Extending a lower bound as orbitals are added: 7 electrons in 8 orbitals of CuHO⁻

CuHO⁻, linear at the metal. It lies along z. We keep 7 electrons in 8 localized ROHF/def2-SVP orbitals of the doublet, and freeze the other 32. Filled in the mean field: 1 = dxz(Cu), 2 = dyz(Cu), 3 = pz(O). Half filled: 4 = px(O). Empty: 5 = outer σ(Cu–O), 6 = outer πx(Cu–O), 7 = outer dyz(Cu), 8 = outer πx′(Cu–O). Outer orbitals lie beyond the valence shells.

Let a_p and b_p remove an up and a down electron from orbital p, and E_pq = a_p†a_q + b_p†b_q. Then H = Σ h_pq E_pq + ½ Σ (pq|rs) (E_pq E_rs − δ_qr E_ps) is defined by these rounded integrals, with h_pq = h_qp and (pq|rs) = (qp|rs) = (rs|pq). Any others are set to zero. That can drop small repulsion integrals, apart from their mean field, which we add to h. With that and the rounding, this H is only a model of the active space. Energies are in millihartree.
h11 = −4141, h22 = −4172, h33 = −3017, h44 = −2928, h55 = −1480, h66 = −1769, h77 = −1659, h88 = −1536, h14 = −189, h16 = −693, h18 = 198, h27 = 738, h35 = −327, h46 = −78, h48 = 404, h68 = −107
(11|11) = 986, (11|22) = 936, (11|33) = 351, (11|44) = 356, (11|55) = 292, (11|66) = 608, (11|77) = 591, (11|88) = 360, (22|22) = 1041, (22|33) = 340, (22|44) = 339, (22|55) = 286, (22|66) = 584, (22|77) = 638, (22|88) = 347, (33|33) = 724, (33|44) = 659, (33|55) = 511, (33|66) = 373, (33|77) = 297, (33|88) = 474, (44|44) = 739, (44|55) = 477, (44|66) = 385, (44|77) = 295, (44|88) = 517, (55|55) = 396, (55|66) = 301, (55|77) = 254, (55|88) = 371, (66|66) = 487, (66|77) = 448, (66|88) = 364, (77|77) = 514, (77|88) = 311, (88|88) = 423
(12|12) = 38, (14|14) = 39, (16|16) = 119, (17|17) = 11, (18|18) = 17, (26|26) = 11, (27|27) = 132, (34|34) = 36, (35|35) = 116, (36|36) = 16, (37|37) = 8, (38|38) = 13, (45|45) = 14, (46|46) = 43, (48|48) = 116, (56|56) = 11, (58|58) = 18, (67|67) = 17, (68|68) = 77
(11|14) = 128, (11|16) = 231, (11|18) = −65, (11|27) = −221, (11|46) = 69, (11|48) = −29, (11|68) = −84, (22|14) = 122, (22|16) = 217, (22|18) = −61, (22|27) = −257, (22|46) = 66, (22|48) = −25, (22|68) = −84, (33|14) = −55, (33|16) = 16, (33|27) = −15, (33|35) = 174, (33|46) = −73, (33|48) = −160, (33|68) = 116, (44|14) = −66, (44|16) = 21, (44|27) = −20, (44|35) = 159, (44|46) = −87, (44|48) = −184, (44|68) = 133, (55|14) = −31, (55|16) = 14, (55|27) = −13, (55|35) = 109, (55|46) = −48, (55|48) = −102, (55|68) = 73, (66|14) = 43, (66|16) = 75, (66|18) = −19, (66|27) = −83, (66|35) = 26, (66|46) = 21, (66|48) = −40, (66|68) = −27, (77|14) = 59, (77|16) = 81, (77|18) = −17, (77|27) = −81, (77|46) = 29, (77|48) = −14, (77|68) = −61, (88|14) = −25, (88|16) = 16, (88|27) = −18, (88|35) = 93, (88|46) = −48, (88|48) = −103, (88|68) = 58
(12|17) = −12, (12|24) = 8, (12|26) = 13, (12|67) = −16, (14|16) = 48, (14|18) = −13, (14|27) = −44, (14|35) = −26, (14|46) = 26, (14|48) = 24, (14|68) = −42, (16|18) = −34, (16|27) = −103, (16|46) = 21, (16|48) = −15, (16|68) = −21, (17|26) = −11, (18|27) = 33, (18|35) = 12, (18|46) = −17, (18|48) = −11, (27|46) = −25, (27|68) = 19, (34|38) = −11, (34|45) = 11, (34|56) = −11, (34|58) = −20, (35|46) = −48, (35|48) = −91, (35|68) = 48, (36|38) = 8, (38|45) = −13, (46|48) = 55, (46|68) = −31, (48|68) = −53, (67|78) = −8

We have numbered the empty orbitals roughly in order of falling occupation, from a preliminary diagonalization of the whole active space. We begin with orbitals 1 to 5, dropping every term of H that has another, and then bring back the others one at a time. H, E₀, the operators and the sums over orbitals always refer to the orbitals kept so far.

E₀ is the lowest energy of this finite-basis H for 7 electrons with total spin 1/2. ⟨H⟩ is linear in the moments γ_pq = ⟨E_pq⟩ and Γ(pq|rs) = ⟨E_pq E_rs⟩ − δ_qr γ_ps, the spin-free one- and two-electron reduced density matrices (RDMs). As H is real, we can take the state to be real, with γ_pq = γ_qp and Γ(pq|rs) = Γ(rs|pq) = Γ(qp|sr). Minimizing ⟨H⟩ over all values of the moments that meet a chosen set of necessary conditions is a semidefinite program, and gives a lower bound (the variational 2-RDM method, or bootstrap).

Our operators are the excitations E_pq, the triplet excitations M_pq = √6 b_p†a_q, the singlet pairs S_pq = b_q a_p + b_p a_q, the triplet pairs T_pq = √6 a_q a_p, the hole pairs S† and T†, and c_p = √2 a_p and c†. The square roots only clear fractions. Averaging a state over all directions of its spin leaves γ and Γ unchanged, so we always do so, for trial states too. Then γ and Γ determine the averages of our operators' products. Normal ordering gives
⟨E_pq†E_rs⟩ = δ_pr γ_qs + Γ(qp|rs)
⟨M_pq†M_rs⟩ = 3δ_pr γ_qs − Γ(qp|rs) − 2Γ(qs|rp)
⟨S_pq†S_rs⟩ = Γ(pr|qs) + Γ(ps|qr)
⟨T_pq†T_rs⟩ = Γ(pr|qs) − Γ(ps|qr)
For holes, add 2δ_pq w_rs + 2δ_rs w_pq − δ_ps w_rq − δ_rq w_ps to each Γ(pq|rs), where w = δ − γ.

The N-representability conditions that we impose are:
- Sum rules, two for the number of electrons and one for the total spin: Σ γ_pp = 7, Σ_r Γ(pq|rr) = 6γ_pq and Σ Γ(pq|qp) = −12.
- Box bounds: 0 ≤ γ_pp ≤ 2, 0 ≤ Γ(pp|qq) ≤ 4, and any other γ is within ±1 and Γ within ±2.
- ⟨A†A⟩ ≥ 0 for each single operator A above.
- The square O†O has ⟨O†O⟩ ≥ 0 for every real combination O of the operators in a chosen basis, so that their moment matrix ⟨A†B⟩ is positive semidefinite. It has a block for each type of operator, and the constant 1 counts as type E. Complete blocks give the P (S, T), Q (S†, T†) and G (E, M) conditions.

This H is small enough to diagonalize, so we do that first. To make a trial state, we take the main kets of the exact lowest state, and optimize and round their amplitudes. This trial state, which we don't normalize, gives an upper bound. In its kets, pq creates the singlet pair a_p†b_q† + a_q†b_p†, pp creates a_p†b_p†, and a lone p creates a_p†.
ψ = 200|11 22 33 4⟩ − 12|11 22 55 4⟩ − 4|22 35 44 1⟩ + 3|11 22 45 3⟩ + 3|22 33 44 1⟩
Its energy is U ≈ −13780.098, and its correlation energy, counted from its first ket, is 8.1. The orbitals hold 2.00, 2.00, 1.99, 1.00 and 0.01 electrons. By the gap we mean U minus the lower bound, and by a gain or loss a rise or fall of the lower bound. We also solve with complete blocks beforehand, and use that bound and E₀ to judge our progress and decide when to stop.

We start with these operators in the basis:
Complete blocks: M, S, S†
The bound is then −13841.8.

At each step we look for single operators or small groups that would rule out the current minimizer, and shortlist them, mainly by cheap estimates that use ψ. We try each candidate by solving again, and keep the one that raises the bound most per operator. Those that we show or work through are picked afterwards: the winner, and a sample that favours large gains and violations. Choices are made before rounding, and ties or very near ties are broken arbitrarily. Gains, losses and computed bounds follow from the rounded gaps, so a very small gain or loss shows as zero. Moments, matrix entries, weights and other diagnostics are each rounded from unrounded values, so they can disagree in the last digits, or show as zero when small. Numbers are computed in floating point unless they are called proved. Proved bounds are rounded outwards, and the windows between them come from the printed numbers, as do percentages. By the minimizer we mean the optimal moments, taken near their analytic centre if they aren't unique.

In tables, O combines the new operators, and perhaps some already in the basis, so that its square has a negative average at the minimizer.

Steps 1 to 3, showing only what we keep:
step | gap | add | O | ⟨O†O⟩ | in ψ | gain
1 | 61.7 | T12†, T24† | T12† − T24† | −1.9 | 0 | 50.5
2 | 11.18 | E35, E41, E53 | E35 − 0.3 E41 + 0.1 E53 | −0.11 | 0.071 | 8.42
3 | 2.762 | E14 | E35 − 0.9 E14 + 0.1 E53 | −0.012 | 0.0026 | 0.987

The dual solution is a certificate: it writes ⟨H⟩ as the bound plus nonnegative terms, such as weighted squares. A term's slack is its value in ψ, so the slacks add up to the gap and show where the bound, or ψ, falls short. In a tight certificate, an operator's square can therefore have a large weight only if the operator nearly annihilates ψ. A certificate's split into squares isn't unique, so squares that we quote in different places can come from different splits. If a square averages to −v at the minimizer, forcing it up to zero should raise the bound by about kv²/2, where k is its stiffness. A new operator often gains more than that, since it allows other squares too. One extra solve gives the stiffness of every square: 1/k = gᵀ(∇²Φ)⁻¹g, where g is the gradient of that average with respect to the independent moments, and Φ = −μ Σ log det is the interior-point solver's barrier, summed over the blocks and scalar inequalities, at the central path's point with μ = gap/200. These estimates can be a poor guide, so we leave them out at steps where box bounds account for much of the gap, and out of a step's table, or its set of worked examples, if that has an estimate far above the gap.

Step 4. The gap is 1.775. We try 18 candidates, and show 10.
Slack in each block or other part of the certificate, leaving out any that rounds to zero: single operators 0.47, E 0.25, M 0.90, S 0.07, S† 0.09.
Terms with most slack, taking at most one from each block: the square of T34† with weight 37 has 0.42; the square of M45 + 0.56 M15 + 0.26 M13 + 0.05 M34 + … with weight 27 has 0.36.
(a) For A = E13 and B = E43,
⟨A†A⟩ = γ33 + Γ(13|31) = 0.00005
⟨A†B⟩ = Γ(13|34) = 0.019, ⟨B†B⟩ = γ33 + Γ(34|43) = 0.99
So O = A − 0.02B has ⟨O†O⟩ = −0.00031, against 0.00043 in ψ.
Adding E13 and E43 would give the enlarged matrix the lowest eigenvalue −0.00031, whose eigenvector's square has stiffness 21000, which suggests a gain of 0.001. They gain 0.001, though neither helps alone.
(b) The minimizer has Γ(35|44) = −0.05 (−0.02 in ψ; coefficient 318 in ⟨H⟩, counting every term with this moment). For A = E35, B = E44, C = E11 and D = E53,
⟨A†A⟩ = γ55 + Γ(35|53) = 0.0129
⟨A†B⟩ = Γ(35|44) = −0.0502, ⟨B†B⟩ = γ44 + Γ(44|44) = 1.033
⟨A†C⟩ = Γ(11|35) = −0.061, ⟨B†C⟩ = Γ(11|44) = 2.004, ⟨C†C⟩ = γ11 + Γ(11|11) = 3.97
⟨A†D⟩ = Γ(35|35) = −0.134, ⟨B†D⟩ = Γ(35|44) = −0.050, ⟨C†D⟩ = Γ(11|35) = −0.06, ⟨D†D⟩ = γ33 + Γ(35|53) = 1.99
So O = A + 0.6B − 0.3C + 0.1D has ⟨O†O⟩ = −0.012, against 0.0047 in ψ.
Adding E11 and E44 would give eigenvalue −0.011 and stiffness 9500, so we expect 0.57. They gain 1.288, and separately they gain 0.130 and 0.349.
(c) The minimizer has γ35 = −0.037 (−0.015 in ψ; coefficient −654 in ⟨H⟩). For A = T15† and B = T13†,
⟨A†A⟩ = 6 − 3γ11 − 3γ55 + Γ(11|55) − Γ(15|51) = 0.011
⟨A†B⟩ = −3γ35 + Γ(11|35) − Γ(13|51) = 0.026, ⟨B†B⟩ = 6 − 3γ11 − 3γ33 + Γ(11|33) − Γ(13|31) = 0.019
So O = A − 0.9B has ⟨O†O⟩ = −0.020, against 0.0012 in ψ.
Adding T13† and T15† would give eigenvalue −0.011 and stiffness 4800, so we expect 0.29. They gain 0.334, though neither helps alone.
Gains from other candidates: the constant → 0.201; E11, E33 and E44 → 1.292; E13 and E15 → 0.339; E22 → 0.192; E22 and E44 → 1.287; E43 and E45 → 0.079; E44 → 0.349.
We keep E11 and E44.

With 8 operators added, the gap is 0.487. We stop here, and accept this gap against the 0.384 that complete blocks would leave. We try removing each operator in turn, and drop 25 that add little. We keep these, with a gap of 0.492:
Block E: E11, E14, E35, E41, E44, E53
Block M: all but M12, M21, M24, M31, M32, M34, M41, M42, M51, M52 and M54
Block S: S33, S44, S55
Block S†: all but S23† and S25†
Block T†: T12†, T24†

The sum-of-squares certificate for the conditions that we chose, rounded to rational numbers and verified in exact arithmetic, proves E₀ ≥ −13780.590.

With the trial state, we have proved −13780.590 ≤ E₀ ≤ −13780.097, a window of 0.493, or 6.1% of ψ's correlation energy. Our earlier diagonalization gave E₀ ≈ −13780.115, so the lower bound is off by 0.475 and the upper by 0.018.

Now bring back orbital 6, outer πx(Cu–O). That can lower E₀, so the last lower bound need not hold.

As before, we first diagonalize H, solve with complete blocks, and make a trial state:
ψ = 100|11 22 33 4⟩ − 6|11 22 55 4⟩ + 4|22 33 44 1⟩ − 4|22 33 66 4⟩ + 3|22 33 44 6⟩ + 2|11 22 35 6⟩ + 2|22 33 46 1⟩ − 2|22 35 44 1⟩ + |11 22 45 3⟩
Its energy is U ≈ −13788.506, and its correlation energy, counted from its first ket, is 16.5. The orbitals hold 1.99, 2.00, 1.99, 1.00, 0.01 and 0.01 electrons.

With the basis that we have, the bound is −19302.

No operator in the basis acts on the new orbital yet. So for as long as box bounds account for over 30% of the gap, we try whole classes of operators that do, and keep the class that gains most per operator if it closes at least a fifth of the gap. The gap is 5513.
Slack by part: box bounds 5386, single operators 5, E 6, M 110, S† 6.
Terms with most slack: 231(2 + Γ(11|16)) has 457; 203(2 − Γ(16|55)) has 406; 199(2 − Γ(16|33)) has 405.
The off-diagonal moments that lower the minimizer's energy most, relative to ψ, are γ16 = 0.67 (−0.02 in ψ; coefficient −1386 in ⟨H⟩), Γ(11|16) = −2 (−0.02 in ψ; coefficient 462 in ⟨H⟩) and Γ(16|22) = −2 (−0.04 in ψ; coefficient 434 in ⟨H⟩).
add | gain
E16, E26, E36, E46, E56 | 2261
E16, E26, E36, E46, E56, E61, E62, E63, E64, E65, E66 | 3195
E61, E62, E63, E64, E65 | 2023
M16, M26, M36, M46, M56 | 2019
M16, M26, M36, M46, M56, M61, M62, M63, M64, M65, M66 | 3974
M61, M62, M63, M64, M65 | 2366
S16, S26, S36, S46, S56, S66 | 897
S16†, S26†, S36†, S46†, S56†, S66† | 3095
T16, T26, T36, T46, T56 | 37
T16†, T26†, T36†, T46†, T56† | 339
We keep S16†, S26†, S36†, S46†, S56† and S66†.

The gap is 2418.
Slack by part: box bounds 2246, single operators 5, E 7, M 64, S† 96.
Terms with most slack: 376(2 − Γ(12|26)) has 745; 174(2 − Γ(33|46)) has 347.
Off the diagonal, the energy is lowered most by γ16 = 1 (−0.02 in ψ; coefficient −1386 in ⟨H⟩), Γ(16|22) = −1 (−0.04 in ψ; coefficient 434 in ⟨H⟩), Γ(33|46) = 2 (0.01 in ψ; coefficient −146 in ⟨H⟩) and Γ(11|46) = −2 (0.00 in ψ; coefficient 138 in ⟨H⟩).
add | gain
E16, E26, E36, E46, E56 | 792
E16, E26, E36, E46, E56, E61, E62, E63, E64, E65, E66 | 909
E61, E62, E63, E64, E65 | 368
M16, M26, M36, M46, M56 | 960
M16, M26, M36, M46, M56, M61, M62, M63, M64, M65, M66 | 1637
M61, M62, M63, M64, M65 | 1129
S16, S26, S36, S46, S56, S66 | 115
T16, T26, T36, T46, T56 | 68
T16†, T26†, T36†, T46†, T56† | 1212
We keep T16†, T26†, T36†, T46† and T56†.

The gap is 1206.
Off the diagonal, the energy is lowered most by Γ(16|22) = −2 (−0.04 in ψ; coefficient 434 in ⟨H⟩), Γ(11|16) = −1.00 (−0.02 in ψ; coefficient 462 in ⟨H⟩) and Γ(33|46) = 2 (0.01 in ψ; coefficient −146 in ⟨H⟩).
add | gain
E16, E26, E36, E46, E56 | 780
E16, E26, E36, E46, E56, E61, E62, E63, E64, E65, E66 | 1015
E61, E62, E63, E64, E65 | 537
M16, M26, M36, M46, M56 | 740
M16, M26, M36, M46, M56, M61, M62, M63, M64, M65, M66 | 1033
M61, M62, M63, M64, M65 | 490
S16, S26, S36, S46, S56, S66 | 220
T16, T26, T36, T46, T56 | 47
We keep E16, E26, E36, E46 and E56.

The gap is 426.
Terms with most slack: the square of S46† + 0.81 S16† + 0.5 S66† + 0.47 S11† + … with weight 75 has 146; 50(2 + Γ(34|63)) has 100; the square of E46 + 0.65 E14 + 0.53 E16 + 0.39 E11 + … with weight 110 has 68.
Off the diagonal, the energy is lowered most by Γ(16|22) = −0.75 (−0.04 in ψ; coefficient 434 in ⟨H⟩), Γ(33|46) = 1.68 (0.01 in ψ; coefficient −146 in ⟨H⟩) and Γ(11|16) = −0.40 (−0.02 in ψ; coefficient 462 in ⟨H⟩).
add | gain
E61, E62, E63, E64, E65 | 53
E61, E62, E63, E64, E65, E66 | 235
M16, M26, M36, M46, M56 | 215
M16, M26, M36, M46, M56, M61, M62, M63, M64, M65, M66 | 380
M61, M62, M63, M64, M65 | 63
S16, S26, S36, S46, S56, S66 | 182
T16, T26, T36, T46, T56 | 53
We keep M16, M26, M36, M46 and M56.

Step 1. The gap is 210.8. We try 29 candidates, and show 11.
(a) The minimizer has Γ(46|66) = −1.09 (0.00 in ψ; coefficient 42 in ⟨H⟩), Γ(44|66) = 0.07, Γ(46|64) = 0.07 and Γ(66|66) = 0.11. For O = S46 + S66,
⟨O†O⟩ = [Γ(44|66) + Γ(46|64)] + 2Γ(66|66) + 4Γ(46|66) = 0.14 + 0.22 − 4.36 = −4.00, against 0.02 in ψ.
Adding S46 and S66 would give eigenvalue −2.1 and stiffness 79, so we expect 174. They gain 100.7, and separately they gain 0.0 and 1.0.
(b) The minimizer has Γ(46|55) = 1.19 (0.00 in ψ; coefficient −96 in ⟨H⟩), γ55 = 0.11, γ66 = 0.11 and Γ(55|55) = 0.06. For O = E46 − E55,
⟨O†O⟩ = [γ66 + Γ(46|64)] + [γ55 + Γ(55|55)] − 2Γ(46|55) = 0.18 + 0.17 − 2.38 = −2.03, against 0.02 in ψ.
Adding E55 would give eigenvalue −1.1 and stiffness 75, so we expect 45. It gains 40.3.
(c) For O = M46 − M66,
⟨O†O⟩ = [3γ66 − 2Γ(44|66) − Γ(46|64)] + [3γ66 − 3Γ(66|66)] + 6Γ(46|66) = 0.12 + 0.00 − 6.54 = −6.42, against 0.02 in ψ.
Adding M66 would give eigenvalue −3.5 and stiffness 48, so we expect 294, except that a gain can't exceed the gap. It gains 133.9.
Gains from other candidates: E31 → 7.9; E64 → 22.3; E66 → 127.4; M51 → 11.3; M54 → 39.1; M65 → 32.6; T45 and T56 → 24.8; T13† → 4.7.
We keep M66, which flips the spin in outer πx(Cu–O).

Steps 2 to 9, showing only what we keep:
step | gap | add | O | ⟨O†O⟩ | in ψ | gain
2 | 76.9 | M65 | M56 − M65 | −11 | <0.1 | 20.7
3 | 56.2 | E64 | E35 − 0.3 E64 + 0.2 E44 | −0.081 | 0.11 | 16.9
4 | 39.3 | E22 | E35 + 0.9 E44 − 0.7 E22 | −0.44 | 0.27 | 12.6
5 | 26.68 | E33 | E46 + 0.5 E11 − 0.5 E33 | −0.13 | 0.007 | 9.93
6 | 16.75 | E55, E61, E66 | E55 − E66 − 0.8 E22 + 0.8 E33 − 0.03 E61 | −0.082 | 0.010 | 6.72
7 | 10.03 | E45 | E36 + E45 | −0.29 | 0.005 | 1.38
8 | 8.65 | M61 | M16 − 0.06 M61 − 0.04 M44 | −0.012 | 0.0065 | 0.86
9 | 7.79 | S66 | S66 + 0.8 S44 | −0.13 | 0.015 | 0.92

With 32 operators added, the gap is 6.87. We stop here, and accept this gap against the 4.34 that complete blocks would leave. We try removing each operator in turn, and drop 18 that add little. We keep these, with a gap of 7.21:
Block E: E11, E14, E16, E22, E33, E35, E36, E41, E44, E45, E46, E53, E55, E61, E64, E66
Block M: M11, M14, M16, M33, M35, M36, M44, M45, M46, M53, M55, M61, M66
Block S: S33, S44, S55, S66
Block S†: all but S23†, S25†, S26†, S36† and S56†
Block T†: T12†, T24†, T26†

The sum-of-squares certificate for the conditions that we chose, rounded to rational numbers and verified in exact arithmetic, proves E₀ ≥ −13795.72.

With the trial state, we have proved −13795.72 ≤ E₀ ≤ −13788.50, a window of 7.22, or 44% of ψ's correlation energy. Our earlier diagonalization gave E₀ ≈ −13789.14, so the lower bound is off by 6.58 and the upper by 0.64.

Now bring back orbital 7, outer dyz(Cu).

As before, we first diagonalize H, solve with complete blocks, and make a trial state:
ψ = 200|11 22 33 4⟩ − 12|11 22 55 4⟩ + 11|22 33 44 1⟩ − 8|11 33 77 4⟩ − 8|22 33 66 4⟩ + 6|16 27 33 4⟩ + 5|22 33 44 6⟩ − 5|22 35 44 1⟩ − 5|27 33 44 1⟩ + 4|22 33 46 1⟩ + 3|11 22 35 6⟩ + 3|11 22 45 3⟩ + 2|11 27 33 6⟩ + |11 27 33 4⟩ − |12 33 67 4⟩ − |16 33 77 4⟩ + |22 33 66 1⟩ − |27 33 44 6⟩ + |27 33 66 4⟩
Its energy is U ≈ −13808.170, and its correlation energy, counted from its first ket, is 36. The orbitals hold 1.98, 1.99, 1.99, 1.01, 0.01, 0.01 and 0.01 electrons.

With the basis that we have, the bound is −18435.

The gap is 4627.
Slack by part: box bounds 4526, single operators 12, E 31, M 23, S 3, S† 30, T† 2.
Terms with most slack: 292(2 − Γ(22|27)) has 582; 220(2 − Γ(11|27)) has 436.
Off the diagonal, the energy is lowered most by γ27 = −1 (0.00 in ψ; coefficient 1476 in ⟨H⟩), Γ(22|27) = 2 (0.01 in ψ; coefficient −514 in ⟨H⟩) and Γ(11|27) = 2 (0.01 in ψ; coefficient −442 in ⟨H⟩).
add | gain
E17, E27, E37, E47, E57, E67 | 3613
E17, E27, E37, E47, E57, E67, E71, E72, E73, E74, E75, E76, E77 | 4293
E71, E72, E73, E74, E75, E76 | 3171
M17, M27, M37, M47, M57, M67 | 237
M17, M27, M37, M47, M57, M67, M71, M72, M73, M74, M75, M76, M77 | 995
M71, M72, M73, M74, M75, M76 | 134
S17, S27, S37, S47, S57, S67, S77 | 218
S17†, S27†, S37†, S47†, S57†, S67†, S77† | 1846
T17, T27, T37, T47, T57, T67 | 0
T17†, T27†, T37†, T47†, T57†, T67† | 467
We keep E17, E27, E37, E47, E57 and E67.

The gap is 1014.
Slack by part: box bounds 884, single operators 6, E 57, M 29, S 2, S† 35, T† 1.
Terms with most slack: 132(2 + Γ(27|27)) has 254; 122(2 + Γ(27|77)) has 244.
Off the diagonal, the energy is lowered most by γ27 = −0.37 (0.00 in ψ; coefficient 1476 in ⟨H⟩), Γ(27|27) = −2 (−0.08 in ψ; coefficient 132 in ⟨H⟩) and Γ(35|44) = −0.52 (−0.02 in ψ; coefficient 318 in ⟨H⟩).
add | gain
E71, E72, E73, E74, E75, E76 | 358
E71, E72, E73, E74, E75, E76, E77 | 680
M17, M27, M37, M47, M57, M67 | 248
M17, M27, M37, M47, M57, M67, M71, M72, M73, M74, M75, M76, M77 | 807
M71, M72, M73, M74, M75, M76 | 130
S17, S27, S37, S47, S57, S67, S77 | 380
S17†, S27†, S37†, S47†, S57†, S67†, S77† | 721
T17, T27, T37, T47, T57, T67 | 81
T17†, T27†, T37†, T47†, T57†, T67† | 94
We keep S17†, S27†, S37†, S47†, S57†, S67† and S77†.

Step 1. The gap is 292.5. We try 30 candidates, and show 11.
Terms with most slack: 32(2 − Γ(12|76)) has 64; the square of S22† + 0.54 S77† + 0.23 S27† + 0.22 S66† + … with weight 45 has 52.
(a) The minimizer has Γ(12|76) = 2 (0.01 in ψ; coefficient −32 in ⟨H⟩), γ66 = 0.05, γ77 = 0.08, Γ(11|66) = 0.03, Γ(16|61) = 0.03, Γ(16|72) = 0.04, Γ(22|77) = 0.08 and Γ(27|72) = 0.08. For O = M16 + M27,
⟨O†O⟩ = [3γ66 − 2Γ(11|66) − Γ(16|61)] + [3γ77 − 2Γ(22|77) − Γ(27|72)] − 2[2Γ(12|76) + Γ(16|72)] = 0.06 + 0.00 − 8.08 = −8.02, against 0.02 in ψ.
Adding M27 gains 69.4.
(b) The minimizer has Γ(67|67) = −1.86 (0.00 in ψ; coefficient 17 in ⟨H⟩) and Γ(67|76) = −0.05. For O = E67 + E76,
⟨O†O⟩ = [γ77 + Γ(67|76)] + [γ66 + Γ(67|76)] + 2Γ(67|67) = 0.03 + 0.00 − 3.72 = −3.69, against 0.02 in ψ.
Adding E76 gains 21.1.
Gains from other candidates: the constant → 135.9; E21 and E76 → 104.0; E77 → 135.9; M56 → 0.2; M65 → 1.1; S16 → 0.3; S17 and S26 → 65.3; S77 → 23.2; S26† → 91.3.
We keep the constant.

Step 2. The gap is 156.6. We try 31 candidates, and show 11.
Slack by part: box bounds 84, single operators 5, E 22, M 2, S 1, S† 42, T† 1.
Terms with most slack: 32(2 − Γ(12|76)) has 64; the square of S22† + 0.4 S77† + 0.27 S66† − 0.18 S27† + … with weight 47 has 37; 10(2 − Γ(12|67)) has 20.
(a) The minimizer has Γ(12|76) = 2 (0.01 in ψ; coefficient −32 in ⟨H⟩). For A = S17† and B = S26†,
⟨A†A⟩ = 2 − γ11 − γ77 + Γ(11|77) + Γ(17|71) = 0.01
⟨A†B⟩ = Γ(12|76) + Γ(16|72) = 1.98, ⟨B†B⟩ = 2 − γ22 − γ66 + Γ(22|66) + Γ(26|62) = 0.03
So O = A − B has ⟨O†O⟩ = −3.9, against 0.03 in ψ.
Adding S26† would constrain Γ(12|76), whose box-bound term has slack 64. It gains 64.0.
(b) The minimizer has Γ(17|62) = −1.95 (0.00 in ψ; coefficient −22 in ⟨H⟩), γ66 = 0.01, γ77 = 0.03, Γ(17|71) = −0.03 and Γ(26|62) = 0.00. For O = E17 + E26,
⟨O†O⟩ = [γ77 + Γ(17|71)] + [γ66 + Γ(26|62)] + 2Γ(17|62) = 0.00 + 0.01 − 3.90 = −3.89, against less than 0.01 in ψ.
Adding E26 gains 19.5.
(c) The minimizer has Γ(12|76) = 2 (0.01 in ψ; coefficient −32 in ⟨H⟩), Γ(11|66) = 0.00, Γ(16|61) = 0.00, Γ(16|72) = −0.02, Γ(22|77) = 0.03 and Γ(27|72) = 0.03. For O = M16 + M27,
⟨O†O⟩ = [3γ66 − 2Γ(11|66) − Γ(16|61)] + [3γ77 − 2Γ(22|77) − Γ(27|72)] − 2[2Γ(12|76) + Γ(16|72)] = 0.03 + 0.00 − 7.96 = −7.93, against 0.02 in ψ.
Adding M27 would constrain Γ(12|76), whose box-bound term has slack 64. It gains 63.9.
Gains from other candidates: E12 → 63.4; E12, E21 and E76 → 111.2; E12 and E76 → 110.5; E21 and E76 → 110.7; E56 → 0.0; S77 → 27.5; T17 and T26 → 63.9; T17† → 63.3.
We keep S26†, which puts a singlet pair into dyz(Cu) and outer πx(Cu–O). Since S26† puts an electron into the nearly full dyz(Cu), it nearly annihilates ψ, and its square averages to only 0.0058 there. The new certificate has S26† in the square of S12† + 0.67 S26† − 0.56 S17† + 0.15 S24†, with weight 43, and its cross terms with S26† supply all of the coefficient −32 of Γ(12|76) in ⟨H⟩.

Steps 3 to 12, showing only what we keep:
step | gap | add | O | ⟨O†O⟩ | in ψ | gain
3 | 92.6 | S77 | S66 + S77 | −7.8 | 0.01 | 27.4
4 | 65.2 | E72 | E16 − 0.7 E27 + 0.2 E61 − 0.2 E72 | −0.083 | 0.057 | 27.2
5 | 38.0 | E21 | E21 − E67 | −4.0 | 0.01 | 19.9
6 | 18.07 | E76 | E47 − E76 | −1.3 | 0.01 | 1.29
7 | 16.78 | S22 | S77 + 0.07 S22 | −0.016 | 0.0040 | 0.68
8 | 16.10 | T16, T46 | T16 + T46 | −0.022 | 0.0086 | 1.05
9 | 15.05 | S11 | S77 + 0.8 S66 + 0.1 S11 + 0.1 S22 + 0.07 S33 | −0.022 | 0.053 | 0.55
10 | 14.50 | M41 | M16 − M35 + 0.5 M46 + 0.07 M53 − 0.06 M41 − 0.04 M61 | −0.0088 | 0.0078 | 0.60
11 | 13.90 | M27 | M27 − M66 | −0.17 | 0.029 | 0.50
12 | 13.40 | M72 | M27 − 0.06 M72 | −0.022 | 0.0031 | 2.46

With 26 operators added, the gap is 10.94. We stop here, and accept this gap against the 6.57 that complete blocks would leave. We try removing each operator in turn, and drop 10 that add little. We keep these, with a gap of 11.35:
Block E: 1, E11, E14, E16, E17, E21, E22, E27, E33, E35, E36, E41, E44, E45, E46, E53, E55, E61, E64, E66, E67, E72, E76
Block M: M11, M14, M16, M27, M33, M35, M36, M41, M44, M45, M46, M53, M55, M61, M66, M72
Block S: S11, S22, S33, S44, S55, S66, S77
Block S†: all but S13†, S17†, S23†, S25†, S36†, S37†, S45†, S47†, S56† and S57†
Block T: T16, T46
Block T†: T12†, T24†

The sum-of-squares certificate for the conditions that we chose, rounded to rational numbers and verified in exact arithmetic, proves E₀ ≥ −13819.52.

With the trial state, we have proved −13819.52 ≤ E₀ ≤ −13808.16, a window of 11.36, or 32% of ψ's correlation energy. Our earlier diagonalization gave E₀ ≈ −13809.11, so the lower bound is off by 10.41 and the upper by 0.95.

Now bring back orbital 8, outer πx′(Cu–O).

As before, we first diagonalize H, solve with complete blocks, and make a trial state:
ψ = 200|11 22 33 4⟩ + 14|22 33 44 1⟩ − 11|11 22 55 4⟩ − 8|11 33 77 4⟩ − 8|22 33 66 4⟩ + 7|11 22 35 8⟩ + 6|16 27 33 4⟩ + 5|22 33 44 6⟩ − 5|27 33 44 1⟩ + 4|11 22 35 6⟩ + 4|22 33 46 1⟩ − 4|22 35 44 1⟩ + 3|11 22 45 3⟩ − 2|11 22 44 8⟩ + 2|11 27 33 6⟩ − 2|14 22 33 8⟩ − 2|18 27 33 4⟩ − 2|22 33 44 8⟩ + 2|22 33 48 1⟩ + 2|22 33 68 4⟩ − |11 22 58 3⟩ + |11 27 33 4⟩ − |12 33 67 4⟩ − |16 33 77 4⟩ − |18 22 35 4⟩ + |22 33 66 1⟩ − |22 33 68 1⟩ − |22 33 88 1⟩ − |22 33 88 4⟩ + |27 33 66 4⟩
Its energy is U ≈ −13817.445, and its correlation energy, counted from its first ket, is 45. The orbitals hold 1.98, 1.99, 1.99, 1.00, 0.01, 0.01, 0.01 and 0.00 electrons, each rounded separately.

With the basis that we have, the bound is −25378.

The gap is 11561.
Terms with most slack: 233(2 − Γ(44|48)) has 466; 230(2 + Γ(44|68)) has 460.
Off the diagonal, the energy is lowered most by Γ(44|48) = 2 (0.00 in ψ; coefficient −368 in ⟨H⟩), Γ(33|48) = 2 (0.00 in ψ; coefficient −320 in ⟨H⟩) and Γ(44|68) = −2 (0.00 in ψ; coefficient 266 in ⟨H⟩).
add | gain
E18, E28, E38, E48, E58, E68, E78 | 8152
E18, E28, E38, E48, E58, E68, E78, E81, E82, E83, E84, E85, E86, E87, E88 | 11268
E81, E82, E83, E84, E85, E86, E87 | 7516
M18, M28, M38, M48, M58, M68, M78 | 5340
M18, M28, M38, M48, M58, M68, M78, M81, M82, M83, M84, M85, M86, M87, M88 | 7843
M81, M82, M83, M84, M85, M86, M87 | 3854
S18, S28, S38, S48, S58, S68, S78, S88 | 2980
S18†, S28†, S38†, S48†, S58†, S68†, S78†, S88† | 4751
T18, T28, T38, T48, T58, T68, T78 | 275
T18†, T28†, T38†, T48†, T58†, T68†, T78† | 181
We keep E18, E28, E38, E48, E58, E68 and E78.

The gap is 3409.
Terms with most slack: 169(2 − Γ(68|77)) has 338; 153(2 + Γ(48|77)) has 306; 141(2 − Γ(35|77)) has 282.
Off the diagonal, the energy is lowered most by Γ(48|88) = 2 (0.00 in ψ; coefficient −206 in ⟨H⟩), Γ(35|88) = −2 (0.00 in ψ; coefficient 186 in ⟨H⟩), Γ(16|77) = −1.97 (0.00 in ψ; coefficient 162 in ⟨H⟩) and Γ(68|77) = 2 (0.00 in ψ; coefficient −122 in ⟨H⟩).
add | gain
E81, E82, E83, E84, E85, E86, E87 | 897
E81, E82, E83, E84, E85, E86, E87, E88 | 3116
M18, M28, M38, M48, M58, M68, M78 | 1480
M18, M28, M38, M48, M58, M68, M78, M81, M82, M83, M84, M85, M86, M87, M88 | 3102
M81, M82, M83, M84, M85, M86, M87 | 923
S18, S28, S38, S48, S58, S68, S78, S88 | 2218
S18†, S28†, S38†, S48†, S58†, S68†, S78†, S88† | 2187
T18, T28, T38, T48, T58, T68, T78 | 1051
T18†, T28†, T38†, T48†, T58†, T68†, T78† | 82
We keep E81, E82, E83, E84, E85, E86, E87 and E88.

The gap is 292.8.
Off the diagonal, the energy is lowered most by Γ(34|58) = 2 (0.00 in ψ; coefficient −40 in ⟨H⟩), Γ(34|85) = 2 (0.00 in ψ; coefficient −40 in ⟨H⟩) and Γ(34|83) = 2 (0.00 in ψ; coefficient −22 in ⟨H⟩).
add | gain
M18, M28, M38, M48, M58, M68, M78 | 213.1
M18, M28, M38, M48, M58, M68, M78, M81, M82, M83, M84, M85, M86, M87, M88 | 220.8
M81, M82, M83, M84, M85, M86, M87 | 49.3
S18, S28, S38, S48, S58, S68, S78, S88 | 52.2
S18†, S28†, S38†, S48†, S58†, S68†, S78†, S88† | 169.0
T18, T28, T38, T48, T58, T68, T78 | 7.8
T18†, T28†, T38†, T48†, T58†, T68†, T78† | 0.0
We keep M18, M28, M38, M48, M58, M68 and M78.

The gap is 79.7.
Terms with most slack: 22(2 − Γ(34|38)) has 44; the square of E48 − 0.5 E44 − 0.48 E35 + 1.34 + … with weight 381 has 11.
Off the diagonal, the energy is lowered most by Γ(34|38) = 2 (0.01 in ψ; coefficient −22 in ⟨H⟩), γ27 = −0.009 (0.004 in ψ; coefficient 1476 in ⟨H⟩), γ16 = −0.005 (−0.015 in ψ; coefficient −1386 in ⟨H⟩) and Γ(14|22) = −0.19 (−0.14 in ψ; coefficient 244 in ⟨H⟩).
add | gain
M81, M82, M83, M84, M85, M86, M87 | 6.9
M81, M82, M83, M84, M85, M86, M87, M88 | 7.7
S18, S28, S38, S48, S58, S68, S78, S88 | 50.9
S18†, S28†, S38†, S48†, S58†, S68†, S78†, S88† | 49.0
T18, T28, T38, T48, T58, T68, T78 | 6.7
T18†, T28†, T38†, T48†, T58†, T68†, T78† | 0.2
We keep S18, S28, S38, S48, S58, S68, S78 and S88.

Steps 1 to 12, showing only what we keep:
step | gap | add | O | ⟨O†O⟩ | in ψ | gain
1 | 28.80 | M84 | M35 + 0.1 M84 − 0.06 M53 | −0.048 | 0.028 | 3.36
2 | 25.44 | T18 | T16 − T18 | −0.065 | 0.0032 | 2.68
3 | 22.76 | T48 | T46 + T48 | −0.055 | 0.0074 | 3.11
4 | 19.65 | M88 | M88 + 0.7 M66 + 0.6 M68 | −0.037 | 0.028 | 0.82
5 | 18.83 | S48† | S22† − 0.9 S33† + 0.2 S48† | −0.051 | 0.049 | 0.67
6 | 18.16 | T14 | T48 + 0.8 T46 + 0.05 T14 | −0.0066 | 0.0082 | 0.62
7 | 17.54 | S34 | S58 − 0.1 S34 | −0.016 | 0.0032 | 0.55
8 | 16.99 | M81 | M27 + 0.4 M16 − 0.4 M18 − 0.04 M72 + 0.03 M81 | −0.0041 | 0.0060 | 0.47
9 | 16.52 | M64 | M27 − 0.1 M64 − 0.04 M72 | −0.018 | 0.030 | 0.37
10 | 16.15 | M86 | M35 + M86 | −0.086 | 0.048 | 0.34
11 | 15.81 | S46 | S46 − S77 | −2.5 | 0.01 | 0.38
12 | 15.43 | S14 | S77 − 0.4 S44 − 0.3 S14 | −0.10 | 0.068 | 0.52

Step 13. The gap is 14.91. We try 41 candidates, and show 7.
Terms with most slack: the square of E35 + 0.91 E33 + 0.84 E44 − 2.26 + … with weight 227 has 2.3; the square of S68 + 0.81 S88 − 0.81 S48 + 0.74 S66 + … with weight 45 has 1.4; the square of M48 − 0.54 M88 − 0.5 M68 + 0.37 M46 + … with weight 51 has 1.3.
(a) The minimizer has Γ(23|52) = 0 (0.017 in ψ; coefficient 0 in ⟨H⟩), Γ(22|35) = −0.054 (−0.033 in ψ; coefficient 0 in ⟨H⟩), γ22 = 1.984, γ55 = 0.018, Γ(22|22) = 1.974, Γ(33|55) = 0.008 and Γ(35|53) = 0.008. For O = M22 − M35,
⟨O†O⟩ = [3γ22 − 3Γ(22|22)] + [3γ55 − 2Γ(33|55) − Γ(35|53)] + 2[Γ(22|35) + 2Γ(23|52)] = 0.030 + 0.030 − 0.108 = −0.048, against 0.037 in ψ.
Adding M22 would give eigenvalue −0.046 and stiffness 0.013, so we expect less than 0.01. It gains 0.35.
(b) The minimizer has Γ(36|56) = 0.029 (0.000 in ψ; coefficient 0 in ⟨H⟩) and Γ(66|66) = 0.009. For O = S35 − S66,
⟨O†O⟩ = [Γ(33|55) + Γ(35|53)] + 2Γ(66|66) − 4Γ(36|56) = 0.016 + 0.018 − 0.116 = −0.082, against 0.016 in ψ.
Adding S35 would give eigenvalue −0.078 and stiffness 3.2, so we expect 0.01. It gains 0.37.
Gains from other candidates: E15 and E56 → 0.02; M26 and M47 → 0.00; M26 and M67 → 0.10; M54 → 0.27; T17† and T67† → 0.48.
We keep S35, which takes a singlet pair from pz(O) and outer σ(Cu–O). Since S35 takes an electron from the nearly empty outer σ(Cu–O), it nearly annihilates ψ, and its square averages to only 0.0090 there. The new certificate has S35 in the square of S48 − 0.89 S35 + 0.83 S46 − 0.28 S44 + …, with weight 19, and its cross terms with S35 supply 18 of the coefficient 22 of Γ(34|54) in ⟨H⟩.

Step 14. The gap is 14.54. We try 30 candidates, and show 14.
Slack by part: single operators 0.8, E 5.2, M 3.0, S 2.1, S† 2.6, T 0.3, T† 0.5.
(a) The minimizer has Γ(11|22) = 3.90 (3.95 in ψ) and Γ(12|21) = −1.946 (−1.975 in ψ; coefficient 38 in ⟨H⟩). For A = T12† and B = T67†,
⟨A†A⟩ = 6 − 3γ11 − 3γ22 + Γ(11|22) − Γ(12|21) = 0.0013
⟨A†B⟩ = Γ(16|27) − Γ(17|26) = 0.157, ⟨B†B⟩ = 6 − 3γ66 − 3γ77 + Γ(66|77) − Γ(67|76) = 5.94
So O = A − 0.03B has ⟨O†O⟩ = −0.0028, against 0.0028 in ψ.
Adding T67† would give eigenvalue −0.0042 and stiffness 37000, so we expect 0.33. It gains 0.27.
(b) The minimizer has Γ(77|77) = 0.012 (0.003 in ψ) and Γ(27|77) = −0.005 (−0.001 in ψ; coefficient −162 in ⟨H⟩). For A = M27, B = M77 and C = M72,
⟨A†A⟩ = 3γ77 − 2Γ(22|77) − Γ(27|72) = 0.013
⟨A†B⟩ = −3Γ(27|77) = 0.015, ⟨B†B⟩ = 3γ77 − 3Γ(77|77) = 0
⟨A†C⟩ = −3Γ(27|27) = 0.26, ⟨B†C⟩ = 3γ27 − 3Γ(27|77) = 0.01, ⟨C†C⟩ = 3γ22 − 2Γ(22|77) − Γ(27|72) = 5.93
So O = A − B − 0.04C has ⟨O†O⟩ = −0.028, against 0.014 in ψ.
Adding M77 would give eigenvalue −0.029 and stiffness 0.11, so we expect less than 0.01. It gains 0.85.
(c) The minimizer has Γ(34|85) = 0.008 (0.003 in ψ; coefficient −40 in ⟨H⟩), Γ(35|84) = −0.010 (−0.005 in ψ; coefficient −182 in ⟨H⟩), Γ(33|88) = 0.001 (0.006 in ψ), Γ(38|83) = −0.001, Γ(44|55) = 0.008 and Γ(45|54) = −0.008. For O = T38 − 0.7 T45,
⟨O†O⟩ = [Γ(33|88) − Γ(38|83)] + 0.49[Γ(44|55) − Γ(45|54)] − 1.4[Γ(34|85) − Γ(35|84)] = 0.0020 + 0.0078 − 0.0252 = −0.0154, against 0.0031 in ψ.
Adding T38 and T45 would give eigenvalue −0.011 and stiffness 2500, so we expect 0.15. They gain 0.16, though neither helps alone.
Gains from other candidates: E26 → 0.27; M22 → 0.33; M26 and M67 → 0.10; S16 → 0.02; S27 → 0.25; S45 → 0.14; S58† → 0.21; S68† → 0.12; T35 → 0.30; T47† → 0.19; T47† and T67† → 0.35.
We keep M77, which flips the spin in outer dyz(Cu). The new certificate has M77 in the square of M27 − 0.33 M77 + 0.09 M11 + 0.04 M33 + …, with weight 137, and its cross terms with M77 supply 7.5 of the coefficient 8 of Γ(37|73) in ⟨H⟩.

With 44 operators added, the gap is 13.69. We stop here, and accept this gap against the 8.04 that complete blocks would leave. We try removing each operator in turn, and drop 22 that add little. We keep these, with a gap of 14.16:
Block E: 1, E11, E14, E16, E18, E21, E22, E27, E33, E35, E36, E38, E41, E44, E45, E46, E48, E53, E55, E61, E64, E66, E67, E68, E72, E81, E84, E86, E88
Block M: M11, M14, M16, M18, M27, M33, M35, M41, M44, M46, M48, M53, M55, M61, M64, M66, M68, M72, M77, M81, M84, M86, M88
Block S: S11, S14, S22, S33, S34, S35, S44, S46, S48, S55, S58, S66, S68, S77, S88
Block S†: S11†, S12†, S14†, S16†, S22†, S24†, S26†, S27†, S33†, S44†, S46†, S48†, S55†, S66†, S67†, S77†
Block T: T14, T16, T18, T46, T48
Block T†: T12†, T24†

The sum-of-squares certificate for the conditions that we chose, rounded to rational numbers and verified in exact arithmetic, proves E₀ ≥ −13831.61. These are some of its main squares:
weight | operator | slack
654 | E27 + 0.29 E55 + 0.29 E33 − 0.85 + … | 0.7
548 | E16 − 0.35 E18 + 0.25 E11 − 0.76 + … | 0.3
475 | E35 + 0.36 E33 + 0.28 E44 − 0.99 + … | 1.5
305 | E48 + 0.45 E46 − 0.34 E44 + 0.92 + … | 1.0
176 | E33 + 0.84 E44 + 0.82 E55 − 2.74 + … | 0.8
The sum E33 + E55 counts the electrons in pz(O) and outer σ(Cu–O) together, and that number fluctuates much less than its parts: its variance is 0.00039 in ψ, against 0.017 for E55 alone.
The sum E33 + E55 counts the electrons in pz(O) and outer σ(Cu–O) together, and that number fluctuates much less than its parts: its variance is 0.00039 in ψ, against 0.017 for E33 alone.

With the trial state, we have proved −13831.61 ≤ E₀ ≤ −13817.44, a window of 14.17, or 31% of ψ's correlation energy. Our earlier diagonalization gave E₀ ≈ −13819.23, so the lower bound is off by 12.38 and the upper by 1.79.

Here is a summary, with the gaps that complete blocks would leave, alone and with the T1 and T2 conditions (⟨O†O + OO†⟩ ≥ 0 for every cubic O):
orbitals | operators kept | gap | with P, Q and G | with T1 and T2 too
5 | 38 | 0.492 | 0.384 | 0.019
6 | 52 | 7.21 | 4.34 | 1.216
7 | 68 | 11.35 | 6.57 | 2.217
8 | 90 | 14.16 | 8.04 | 3.02